Barta bounds for the 2pπ level of FN¹⁵⁺ at R = 1.2

An electron in ℝ³ has H = −½Δ − 9/r_A − 7/r_B in atomic units, with A and B fixed 1.2 apart. With ξ = (r_A+r_B)/1.2 and η = (r_B−r_A)/1.2, 2pπ is ρe^(iφ)f(ξ)g(η), in cylindrical ρ and φ, where f has no node and g has no node. We enclose its energy E without any integral.

Bounds are rounded outwards (lower ones down, upper ones up). Gaps come from the printed bounds.

The atomic ψ = ρe^(iφ)exp(−(9/2)r_A) has Hψ/ψ = −81/8 − 7/r_B, which has no floor. With both cusps, ρe^(iφ)exp(−(9/2)r_A − (7/2)r_B) has Hψ/ψ = −65/4 − (63/4)cos θ, where AB subtends θ at the electron, so −32 ≤ E ≤ −1/2.

For E = −(25/18)p², 2r_Ar_B(H−E) acts on fg as the sum of
X = −(ξ²−1)∂² − 4ξ∂ + p²(ξ²−1) − 19.2ξ and Y = −(1−η²)∂² + 4η∂ + p²(1−η²) − 2.4η.
X's lowest eigenvalue α and Y's lowest β grow with p and cancel at 2pπ, so α + β ≥ 0 at some p proves E ≥ −(25/18)p². By Barta's inequality they lie within the ranges of Xf/f and Yg/g for positive trial functions.

From below, take p = 3.405, t = (ξ−1)/(ξ+1) in [0,1), and f = (ξ+1)^(0.82) e^(−3.405ξ)h(t). Then Xf/f has the term (6.81×2.82 − 19.2)ξ ≥ 0.0042, and the rest is −7.2242 − 1.4924t − [t(1−t)²h″ + (2 − 13.98t − 1.64t²)h′]/h. Put h = exp(∫v dt) with v = 0.1. That makes the rest
−7.4242 − 0.1044t + 0.184t² − 0.01t³,
whose turning and end values are −7.4242 at t = 0, −7.4392 at 0.29 and −7.3546 at 1. Adding the ξ term's 0.0042, α ≥ −7.436.
Put g = exp(∫v dη) with v = 1.25 + 2.09η − 0.87η². Then Yg/g = 11.5940 − 2.4η − 11.5940η² − (1−η²)(3.6525 + 3.485η + 2.1931η² − 3.6366η³ + 0.7569η⁴) + 4η(1.25 + 2.09η − 0.87η²)
= 7.9415 − 0.885η − 1.7746η² + 3.6416η³ + 1.4362η⁴ − 3.6366η⁵ + 0.7569η⁶,
whose turning and end values are 9.2400 at η = −1, 7.4869 at −0.69, 8.0245 at −0.17, 7.4932 at 0.55, 7.5653 at 0.86 and 7.4800 at 1. So β ≥ 7.480, α + β ≥ 0.044, and E ≥ −(25/18)(3.405)² ≥ −16.11. Here and below, coefficients are shown rounded, but each step and value uses the exact ones.

From above, take p = 3.375, and f = (ξ+1)^(0.84) e^(−3.375ξ)h(t). Then Xf/f has the term (6.75×2.84 − 19.2)ξ ≤ −0.03, and the rest is −7.35 − 1.5456t − [t(1−t)²h″ + (2 − 13.82t − 1.68t²)h′]/h. Put h = exp(∫v dt) with v = 0.1. That makes the rest
−7.55 − 0.1736t + 0.188t² − 0.01t³,
whose turning and end values are −7.5500 at t = 0, −7.5911 at 0.48 and −7.5456 at 1. Adding the ξ term's −0.03, α ≤ −7.575.
Put g = exp(∫v dη) with v = 1.53 + 1.52η − 0.61η². Then Yg/g = 11.3906 − 2.4η − 11.3906η² − (1−η²)(3.8609 + 3.4312η + 0.4438η² − 1.8544η³ + 0.3721η⁴) + 4η(1.53 + 1.52η − 0.61η²)
= 7.5297 + 0.2888η − 1.8935η² + 2.8456η³ + 0.0717η⁴ − 1.8544η⁵ + 0.3721η⁶,
whose turning and end values are 4.8000 at η = −1, 7.5425 at 0.10, 7.5074 at 0.45, 7.5308 at 0.74 and 7.3600 at 1. So β ≤ 7.543, α + β ≤ −0.032, and E ≤ −(25/18)(3.375)² ≤ −15.82.

At p = 3.405, α's floor −7.436 becomes −8.72 without the coefficient 0.1. At p = 3.405, β's floor 7.480 becomes 2.48 without the coefficient 1.25, −0.88 without the coefficient 2.09 and 5.76 without the coefficient −0.87. Without (ξ+1)^(0.82), Xf/f would fall like −5.58ξ and give no bound.

Tuning p and the polynomials in the two exponents, of the listed degrees in t and η, gives these bounds on E. It starts from a fit to the finite-difference results below. The slack is how far the floors lie under α and β at the true p.
degrees | lower | upper | gap/(−E) | slack under α, β | time
0, 0 | −39.2 | −12.7 | 166% | 1, 10 | 3 ms
0, 1 | −32.1 | −15.2 | 106% | 1, 8 | 30 ms
1, 2 | −16.63 | −15.76 | 5.5% | 0.001, 0.7 | 70 ms
1, 3 | −16.05 | −15.87 | 1.1% | 0.001, 0.1 | 60 ms
2, 4 | −16.017 | −15.916 | 0.63% | 0.0001, 0.07 | 0.1 s
3, 6 | −15.9572 | −15.9475 | 0.061% | <10⁻⁶, 0.006 | 90 ms
4, 8 | −15.9526 | −15.9500 | 0.016% | <10⁻⁶, 0.001 | 0.1 s

Finite differences, uncertified, give E ≈ −15.9514 and α = −β ≈ −7.526. At degree 3, the best Yg/g touches its floor at −0.69 (weight 0.08), 0.54 (weight 0.73) and 1.00 (weight 0.19), the weights being the Lagrange multipliers of the search for the highest floor. As a distribution these have ⟨η⟩ = 0.53 and ⟨η²⟩ = 0.44, against the true 0.55 and 0.43.